Casimir bounds for spins 1/2 on a polyhedron of 8 triangles and 5 quadrilaterals

All 11 sites have spin s = 1/2. H = Σ J Sᵢ·Sⱼ over 22 bonds:
J = 1 on the path 1–2–…–11, 1–3, 1–5, 2–5, 2–11, 3–6, 3–8, 4–6, 5–10, 7–9, 7–10, 8–11, 9–11
Bound E₀, the lowest of its 2048 energies, by splitting H into solvable pieces.

Bounds are rounded outwards (lower ones down, upper ones up). Gaps, the slack and its shares come from the printed numbers.

If H is a sum of pieces, E₀ is at least the sum of their lowest eigenvalues. S(A) sums the spins on the sites A, so S(A)² = Σ s(s+1) + 2Σ Sᵢ·Sⱼ. Two such spins of sizes a and b, coupled to c (written a ⊗ b → c), have S(A)·S(B) = [c(c+1) − a(a+1) − b(b+1)]/2. Images are under the 4 symmetries generated by (3 5)(8 10) and (1 4)(2 6)(7 11).

Minimizing each bond, E₀ ≥ −22×(1/2)×(1/2 + 1) = −16.5. That would need S₃·S(1,2,4,6,8) = −5×0.75 = −3.75, below its minimum −1.75.

A star is a site with some of its neighbours. A linear program shares the couplings among stars:
  0.5 S₃·S(1,2,4,6,8) ≥ −0.5×(1/2)×(5/2 + 1) = −0.875; likewise S₅·S(1,2,4,6,10)
  0.5 S₂·S(1,3,5,11) ≥ −0.5×(1/2)×(2 + 1) = −0.75; likewise S₆·S(3,4,5,7)
  0.5 S₇·S(6,8,9,10) ≥ −0.5×(1/2)×(2 + 1) = −0.75; likewise S₁₁·S(2,8,9,10)
  0.5 S₈·S(3,7,9,11) ≥ −0.5×(1/2)×(2 + 1) = −0.75; likewise S₁₀·S(5,7,9,11)
  0.5 S₉·S(7,8,10,11) ≥ −0.5×(1/2)×(2 + 1) = −0.75
  0.5 S₁·S(2,3,5) ≥ −0.5×(1/2)×(3/2 + 1) = −0.625; likewise S₄·S(3,5,6)
Pairs in several pieces get their full J: 2×0.5 = 1 on 1–2, 1–3, 2–3, 2–11, 3–8, 7–8, 7–9, 8–9 (and pairs equivalent by symmetry). So E₀ ≥ −2×0.875 − 2×0.75 − 2×0.75 − 2×0.75 − 0.75 − 2×0.625 = −8.25. No weights do better: ⟨Sᵢ·Sⱼ⟩ = −0.625 on 1–2, 3–8, 4–6, 5–10; −0.3125 on 1–3, 1–5, 3–4, 4–5, 7–8, 7–10, 8–11, 10–11; −0.25 on 2–3, 2–5, 3–6, 5–6, 8–9, 9–10; −0.375 on 2–11, 6–7; −0.5 on 7–9, 9–11 obeys all such inequalities at this energy. But it makes S(1,2,3)² = 2.25 + 2×(−0.625 − 0.3125 − 0.25) = −0.125, below its minimum 0.75.

Adding triangles:
  0.5 S₃·S(1,6,8) ≥ −0.5×(1/2)×(3/2 + 1) = −0.625; likewise S₃·S(2,4,8), S₅·S(1,6,10) and S₅·S(2,4,10)
  0.25 S(1,2,3)² ≥ 0.25×(1/2)×(3/2) = 0.1875; likewise S(1,2,5)², S(3,4,6)² and S(4,5,6)²
  0.5 S₇·S(6,8) ≥ −0.5×(1/2)×(1 + 1) = −0.5; likewise S₇·S(6,10), S₁₁·S(2,8) and S₁₁·S(2,10)
  0.25 S(7,8,9)² ≥ 0.25×(1/2)×(3/2) = 0.1875; likewise S(7,9,10)², S(8,9,11)² and S(9,10,11)²
Pairs in several pieces get their full J: 2×0.5 = 1 on 1–2, 1–3, 2–3, 2–11, 3–8, 7–8, 7–9, 8–9 (and pairs equivalent by symmetry). Subtract the squares' s(s+1) terms, 6×0.75 = 4.5. So E₀ ≥ −4×0.625 + 4×0.1875 − 4×0.5 + 4×0.1875 − 4.5 = −7.5. Bicliques such as S(3,5)·S(1,2,4,6) gain nothing.

Any state's mean energy bounds E₀ from above. A collinear state with 3, 5, 7, 11 down frustrates 1–2, 4–6, 8–9, 9–10 and gives −18×0.25 + 4×0.25 = −3.5. In a coupled state Sᵢ acts as gᵢS(A) (projection theorem), with g = 1 at first. Joining A to B adds the energy K times the product S(A)·S(B), where K = Σ J gᵢgⱼ over the bonds between them:
  Align S(1,4) to 1: g = 1/2.
  Align S(3,5) to 1: g = 1/2.
  Align S(8,10) to 1: g = 1/2.
  S(8,10) with S₉, 1 ⊗ 1/2 → 1/2: product (0.75 − 2 − 0.75)/2 = −1, K = 2×1×(1/2) = 1, energy −1; g scales by (2 − 1)/0.75 = 4/3 and −1/3.
  S₆ with S(8,9,10), 1/2 ⊗ 1/2 → 1: product (2 − 0.75 − 0.75)/2 = 0.25, K = 0, energy 0; g scales by 1/2 and 1/2.
  S(6,8,9,10) with S₇, 1 ⊗ 1/2 → 1/2: product (0.75 − 2 − 0.75)/2 = −1, K = 1×(1/2) + 2×1×(1/3) + 1×(−1/6) = 1, energy −1; g scales by (2 − 1)/0.75 = 4/3 and −1/3.
  S₂ with S(6…10), 1/2 ⊗ 1/2 → 1: product (2 − 0.75 − 0.75)/2 = 0.25, K = 0, energy 0; g scales by 1/2 and 1/2.
  S(2,6…10) with S₁₁, 1 ⊗ 1/2 → 1/2: product (0.75 − 2 − 0.75)/2 = −1, K = 1×(1/2) + 2×1×(2/9) + 1×(−1/9) = 5/6, energy −5/6; g scales by (2 − 1)/0.75 = 4/3 and −1/3.
  S(1,4) with S(2,6…11), 1 ⊗ 1/2 → 3/2: product (3.75 − 2 − 0.75)/2 = 0.5, K = 1×(1/2)×(2/3) + 1×(4/9)×(1/2) = 5/9, energy 5/18; g scales by (2 + 0.5)/3.75 = 2/3 and 1/3.
  S(1,2,4,6…11) with S(3,5), 3/2 ⊗ 1 → 1/2: product (0.75 − 3.75 − 2)/2 = −2.5, K = 4×1×(1/3)×(1/2) + 2×1×(2/9)×(1/2) + 2×1×(4/27)×(1/2) + 2×1×(8/81)×(1/2) = 92/81, energy −230/81.
So E₀ ≤ −2×1 − 5/6 + 5/18 − 230/81 = −437/81, with S = 1/2.

method | certified E₀ | relative gap to −5.7170
22 bonds | ≥ −16.5000 | 189%
+ 137 stars | ≥ −8.2500 | 44%
+ 8 triangles | ≥ −7.5000 | 31%
+ 22 bicliques | ≥ −7.5000 | 31%
+ mixtures of S(A)², S(B)², S(A)·S(B) on pairs, ≤ 6 connected sites, stars or bicliques (0.2 s) | ≥ −6.3702 | 11%
SDP, ⟨O†O⟩ ≥ 0 for O linear in the spins (24 moments, <0.1 s) | ≥ −10.8581 | 90%
SDP, O quadratic (330 moments, 0.2 s) | ≥ −5.8300 | 2.0%
collinear | ≤ −3.5000 | 39%
coupled | ≤ −5.3950 | 5.6%
diagonalization (blocks ≤ 165, <0.1 s) | −5.7171 to −5.7170 | 0

Uncertified ⟨Sᵢ·Sⱼ⟩, averaged over images, in the ground state (coupled state in brackets): 0.116 (0.139) on 1–2, −0.347 (−0.417) on 1–3, −0.280 (−0.231) on 2–3, −0.551 (−0.500) on 2–11, −0.303 (−0.123) on 3–8, −0.283 (−0.278) on 7–8, 0.135 (0.139) on 7–9, −0.438 (−0.500) on 8–9. The last split's slack, −5.717 + 7.5 = 1.783, divides among its pieces by how far their means in that state (from unrounded correlations) exceed their minima:
piece | mean | minimum | share with images
0.5 S₃·S(1,6,8) | −0.465 | −0.625 | 36%
0.25 S(1,2,3)² | 0.307 | 0.1875 | 27%
0.5 S₇·S(6,8) | −0.417 | −0.5 | 19%
0.25 S(7,8,9)² | 0.270 | 0.1875 | 19%
Rounding makes the shares total 101%.

Diagonalization finds S = 1/2 for the ground state. It puts other total spins, led by 3/2, above −5.3829, so at least 0.3341 higher.